Uncertainty principles compared for a linear-plus-cubic potential in two dimensions

(a) A particle in two dimensions has H = −∇² + V with V = r³/2 − r (ħ²/2m = 1). E₀ is its lowest energy. Find which inequalities for the kinetic energy T bound E₀, and how well.
(b) As in (a), with V = 9r³ − r.

Bounds are rounded outwards (lower ones down, upper ones up). Gaps and percentages come from the rounded numbers as printed.

(a) The ground state has no node, so work among radial states. Here ∇²ψ = ψ″ + ψ′/r, with weight r.

The radial field r^q has divergence (q + 1)r^(q − 1), so Cauchy–Schwarz gives 4T⟨r^(2q)⟩ ≥ (q + 1)²⟨r^(q − 1)⟩². The power means ⟨r^k⟩^(1/k) grow with k.

Hardy, q = −1. T ≥ 0, so H ≥ U = r³/2 − r, and
  U + 5/9 = r³/2 − r + 5/9 = (r − 5/6)²(r/2 + 191/240) + (3/80)(r − 5/18)² ≥ 0
gives E₀ ≥ −5/9 > −0.556.

Coulomb, q = 0. With s = 1/⟨1/r⟩, T ≥ 1/(4s²). But ⟨r⟩ ≥ s points the wrong way for −r, so the minimum of s³/2 − s + 1/(4s²), about −0.2500, is not shown to be a bound.

Heisenberg, q = 1. With s = √⟨r²⟩, T ≥ 1/s², while ⟨r³⟩ ≥ s³ and ⟨r⟩ ≤ s. So ⟨H⟩ ≥ F = s³/2 − s + 1/s², and
  s²(F − 7/20) = s⁵/2 − s³ − 7s²/20 + 1 = (s − 6/5)²(s³/2 + 6s²/5 + 125s/108 + 25/36) + 7s³/2700 + 2s²/375 ≥ 0
gives E₀ ≥ 7/20 = 0.35.

Upper bound. The mean energy of any trial state is at least E₀. The state ψ = e^(−a²r²/2) has ⟨rⁿ⁺²⟩/⟨rⁿ⟩ = (n + 2)/(2a²) and ⟨r⟩ = √π/(2a), and kinetic energy a². So ⟨H⟩ = a² + 3√π/(8a³) − √π/(2a), which has a minimum near a = 0.911, and a = 7/8 gives E₀ ≤ 49/64 + 192√π/343 − 4√π/7 = 49/64 − 4√π/343 < 0.745.

So 0.350 ≤ E₀ ≤ 0.745, a gap of 32% of the zero-point energy (1.25). Numerically (uncertified) E₀ ≈ 0.7100. On the same scale the lower bounds −0.556 and 0.350 miss it by 101% and 29%, and the upper by 2.8%.

(b) Hardy, q = −1. T ≥ 0, so H ≥ U = 9r³ − r, and
  U + 7/50 = 9r³ − r + 7/50 = (r − 1/5)²(9r + 7/2) + r²/10 + r/25 ≥ 0
gives E₀ ≥ −7/50 = −0.14.

Coulomb, q = 0. With s = 1/⟨1/r⟩, T ≥ 1/(4s²). But ⟨r⟩ ≥ s points the wrong way for −r, so the minimum of 9s³ − s + 1/(4s²), about 1.596, is not shown to be a bound.

Heisenberg, q = 1. With s = √⟨r²⟩, T ≥ 1/s², while ⟨r³⟩ ≥ s³ and ⟨r⟩ ≤ s. So ⟨H⟩ ≥ F = 9s³ − s + 1/s², and
  s²(F − 41/10) = 9s⁵ − s³ − 41s²/10 + 1 = (s − 3/5)²(9s³ + 54s²/5 + 218s/25 + 197/125) + (9/10)(s − 52/75)² ≥ 0
gives E₀ ≥ 41/10 = 4.1.

Upper bound. The state ψ = e^(−a²r²/2) has ⟨rⁿ⁺²⟩/⟨rⁿ⟩ = (n + 2)/(2a²) and ⟨r⟩ = √π/(2a), and kinetic energy a². So ⟨H⟩ = a² + 27√π/(4a³) − √π/(2a), which has a minimum near a = 1.75, and a = 7/4 gives E₀ ≤ 49/16 + 432√π/343 − 2√π/7 < 4.79.

So 4.10 ≤ E₀ ≤ 4.79, a gap of 14% of the zero-point energy (4.89). Numerically (uncertified) E₀ ≈ 4.760. On the same scale the lower bounds −0.14 and 4.10 miss it by 100% and 13%, and the upper by 0.61%.